Stretching zero-point energy of methyl cyanate

Consider the 6 bonds of methyl cyanate (SMILES COC#N), leaving out all other motion: 1 is C–O (1.444 Å, a = 2.03 Å⁻¹); 2 is C–O (1.287 Å, a = 2.24 Å⁻¹); 3 is C–N (1.164 Å, a = 2.19 Å⁻¹); 4 and 5 are C–H (1.100 Å, a = 1.94 Å⁻¹); 6 is C–H (1.096 Å, a = 1.91 Å⁻¹). With Δrᵢ a bond's extension and aᵢ its Morse parameter, let xᵢ = aᵢΔrᵢ ∈ ℝ, pᵢ = −i∂/∂xᵢ and yᵢ = 1 − exp(−xᵢ). Wilson's kinetic matrix and B3LYP/def2-SVP force constants, rounded and without couplings under 0.4%, give symmetric matrices g and f. In cm⁻¹, H = p·gp + y·fy, with

p·gp = 10.1p₁² + 12.3p₂² + 12.5p₃² + 68.2(p₄² + p₅²) + 66.1p₆² − 4.3p₁p₂ − 3.8(p₁p₄ + p₁p₅) − 3p₁p₆ − 14p₂p₃ − 3.6(p₄p₅ + p₄p₆ + p₅p₆),
y·fy = 29600y₁² + 45000y₂² + 100000y₃² + 35700(y₄² + y₅²) + 38100y₆² + 2700y₁y₂ − 1900y₁y₃ + 2000(y₁y₄ + y₁y₅) + 1400y₁y₆ + 4800y₂y₃ + 300y₄y₅.

Bound its lowest eigenvalue E. All claims are about this model, not about experiment.

Bounds, including any figure marked "at least", are rounded outwards (lower ones down, upper ones up); within lower bounds, ε and d·η/2 are rounded up, and the bonds' energies down. The percentages below come from the printed numbers.

Uncoupled, each bond would be a Morse oscillator with energy √(gᵢᵢfᵢᵢ) − gᵢᵢ/4, in all 544.247 + 740.901 + 1114.909 + 2·1543.315 + 1570.425 = 7057.112. Since |2gᵢⱼpᵢpⱼ| ≤ ε(gᵢᵢpᵢ² + gⱼⱼpⱼ²) for ε = |gᵢⱼ|/√(gᵢᵢgⱼⱼ), and likewise for f, paying for the cross terms leaves the shares (0.602, 0.242, 0.435, 0.873, 0.873, 0.887) of the gᵢᵢ and (0.862, 0.927, 0.946, 0.964, 0.964, 0.979) of the fᵢᵢ. So E ≥ 392.35 + 351.63 + 715.84 + 2·1416.55 + 1464.16 = 5757.08, and with one quantum in bond 2 the next level is at least 6455.88.

Completing a square with any vector field F(x) gives p·gp ≥ div F − F·g⁻¹F. Take F = N(y − η) for a matrix N with diagonal d, so that div F = Σdᵢ(1 − yᵢ), and put η = f⁻¹d/2. What remains is a quadratic form, and

E ≥ tr N − d·η/2 whenever f − Nᵀg⁻¹N ⪰ 0.

For N = diag(405.6, 397.6, 763.8, 1489.6, 1489.6, 1516.9) that matrix has the pivots 12100, 24300, 10200, 2610, 2010, 7.34, and E ≥ 6063.1 − 49.02. The choice N = √(gf) makes the matrix vanish. Its trace is half the sum of the harmonic frequencies 985.5, 1222.1, 2402.1, 3051.2, 3155.0, 3203.8, which before their rounding is at least 7009.82. It has d = (536.89, 685.38, 1082.33, 1559.45, 1559.45, 1586.32) and η = (0.00697, 0.00712, 0.00531, 0.0216, 0.0216, 0.0207), whose unrounded values give d·η/2 ≤ 57.21.

From above, take the product of exp(−bᵢ(1 − mᵢ)xᵢ + bᵢyᵢ), with b = (54.14, 60.49, 89.44, 22.88, 22.88, 24.01) and means ⟨y⟩ = m = (0.00711, 0.00776, 0.00547, 0.0216, 0.0216, 0.0207). Its energy is 3500.35 (kinetic) + 3500.08 (variances) + 58.08 (m·fm). Ritz's method multiplies it by polynomials in y. Each distance below is to the best opposite bound, 6952.61 or 6952.92, relative to the anharmonic correction 57.21.

method | bound | distance | time
N diagonal | ≥ 6014.08 | 1640% | 30 ms
N on bonds that meet (22 entries) | ≥ 6925.4 | 48% | 30 ms
N full (36 entries) | ≥ 6952.61 | 0.54% | 20 ms
degree 0 (1 function) | ≤ 7058.6 | 185% | 40 ms
degree 2 (28 functions) | ≤ 6960.4 | 14% | 50 ms
degree 4 (210 functions) | ≤ 6953.54 | 1.6% | 70 ms
degree 6 (924 functions) | ≤ 6952.98 | 0.65% | 70 ms
degree 8 (3003 functions) | ≤ 6952.92 | 0.54% | 100 ms

Temple's inequality cannot start, since 6455.88 is 497 below the trial energy. So 6952.61 ≤ E ≤ 6952.92 for methyl cyanate, and the uncoupled value is too high by at least 100.

Forcing some entries of N to zero, and maximizing its trace again, shows what the 5 kinds of pair with the largest |NᵢⱼNⱼᵢ| are worth; the loss is the fall in the lower bound. Couplings are relative to the geometric mean of the diagonal, and the correlation of the y's is the Ritz state's.

pairs | bonds | in g | in f | correlation | loss
(2,3) | C–O, C–N | −0.565 | 0.036 | −0.320 | 510
(1,2) | C–O, C–O | −0.193 | 0.037 | −0.126 | 83
(4,6) (5,6) | C–H, C–H | −0.027 | 0 | −0.013 | 59
(1,3) | C–O, C–N | 0 | −0.017 | −0.002 | 23
(4,5) | C–H, C–H | −0.026 | 0.004 | −0.015 | 35

For other masses, recalculate the full N, and the Ritz value at degree 8 with b and m adapted to the new g. A deuteron on bond 4 makes g₄₄ = 36.75 and 6544.01 ≤ E ≤ 6544.33. A deuteron on bond 6 makes g₆₆ = 35.61 and 6537.00 ≤ E ≤ 6537.32. In this model deuterium therefore prefers bond 6 (C–H), by at least 6.6 cm⁻¹.

Gaps and ratios use the printed bounds unless stated. Intermediate decimals and uncertified values are each rounded from full precision. The final lower bound is that of the full N, kept to eight decimals.